A sum of squares for free fermions on a cube

The c are fermion operators, and n = c†c. There are N particles. Enclose the lowest eigenvalue E₀ of
  H = −(c†₁c₂ + c†₁c₄ + c†₁c₅ + c†₂c₃ + c†₂c₆ + c†₃c₄ + c†₃c₇ + c†₄c₈ + c†₅c₆ + c†₅c₈ + c†₆c₇ + c†₇c₈ + h.c.); N = 5

Bounds are rounded outwards (lower ones down, upper ones up). Unless stated otherwise, percentages come from the rounded numbers as printed.

The aim is to write the energy as a constant plus squares A†A, whose means cannot be negative. H is unchanged by complex conjugation and the site permutations (1 2 3 7 8 5)(4 6), (1 3)(5 7) and (1 6)(4 7). Average the ground state over the group that these generate, and write ≃ between operators that then have equal means. Then H ≃ −24c†₁c₂. Take
  A₁ = c₁ − c₂ + c₃ − c₄ − c₅ + c₆ − c₇ + c₈
    A₁†A₁ = n₁ + n₂ + n₃ + n₄ + n₅ + n₆ + n₇ + n₈ − (c†₁c₂ − c†₁c₃ + c†₁c₄ + c†₁c₅ − c†₁c₆ + c†₁c₇ − c†₁c₈ + c†₂c₃ − c†₂c₄ − c†₂c₅ + c†₂c₆ − c†₂c₇ + c†₂c₈ + c†₃c₄ + c†₃c₅ − c†₃c₆ + c†₃c₇ − c†₃c₈ − c†₄c₅ + c†₄c₆ − c†₄c₇ + c†₄c₈ + c†₅c₆ − c†₅c₇ + c†₅c₈ + c†₆c₇ − c†₆c₈ + c†₇c₈ + h.c.) ≃ 8n₁ − 24c†₁c₂ + 24c†₁c₃ − 8c†₁c₇
  A₂ = c†₁ + c†₂ − 5c†₃ − 5c†₄ − 4c†₇ − 6c†₈
    A₂†A₂ = 104 − n₁ − n₂ − 25n₃ − 25n₄ − 16n₇ − 36n₈ − (c†₁c₂ − 5c†₁c₃ − 5c†₁c₄ − 4c†₁c₇ − 6c†₁c₈ − 5c†₂c₃ − 5c†₂c₄ − 4c†₂c₇ − 6c†₂c₈ + 25c†₃c₄ + 20c†₃c₇ + 30c†₃c₈ + 20c†₄c₇ + 30c†₄c₈ + 24c†₇c₈ + h.c.) ≃ 104 − 104n₁ − 180c†₁c₂ − 60c†₁c₃ + 20c†₁c₇
  (Σn − 5) ≃ −5 + 8n₁, whose mean is 0
Let W = 5A₁†A₁ + 2A₂†A₂ + 21(Σn − 5), and compare it with the energy term by term:
operator | coefficient in W | in 20H
c†₁c₂ | 5·(−24) + 2·(−180) = −480 | −480
n₁ | 5·8 + 2·(−104) + 21·8 = 0 | 0
c†₁c₃ | 5·24 + 2·(−60) = 0 | 0
c†₁c₇ | 5·(−8) + 2·20 = 0 | 0
1 | 2·104 + 21·(−5) = 103 | 0
So 20H ≃ W − 103. As ⟨W⟩ ≥ 0, E₀ ≥ −5.15.

For an upper bound, take the product (unnormalized; a ket lists its sites' occupations, and its own creation operators stand in the order of those sites):
  2|111100⟩ + 3|111010⟩ + 2|111001⟩ − 2|110101⟩ − 3|110011⟩ + 2|101110⟩ − 2|101011⟩ + 2|100111⟩ + 3|011110⟩ + 2|011101⟩ + 3|010111⟩ + 2|001111⟩ on sites 1, 2, 3, 5, 6 and 7, with ⟨c†₁c₂⟩ = ⟨c†₂c₃⟩ = ⟨c†₅c₆⟩ = ⟨c†₆c₇⟩ = 3/17, ⟨c†₁c₅⟩ = ⟨c†₃c₇⟩ = 13/34, ⟨c†₂c₆⟩ = 4/17
  |10⟩ + |01⟩ on sites 4 and 8, with ⟨c†₄c₈⟩ = 1/2
The blocks are created one after another. Between two of them, hopping has mean 0, and densities are independent. This gives −8·(3/17) − 4·(13/34) − 2·(4/17) − 2·(1/2) = −75/17 from the hopping. So ⟨H⟩ = −75/17 ≤ −4.4117.

Hence −5.15 ≤ E₀ ≤ −4.4117, a gap of 17% of the energy that the trial state gains by hopping (4.412). Numerically (uncertified) E₀ ≈ −5.0000, so the upper bound has 80% of the slack. Of the unrounded lower bound's slack in the ground state, in shares rounded to add up, the squares in turn hold 0%, 100%.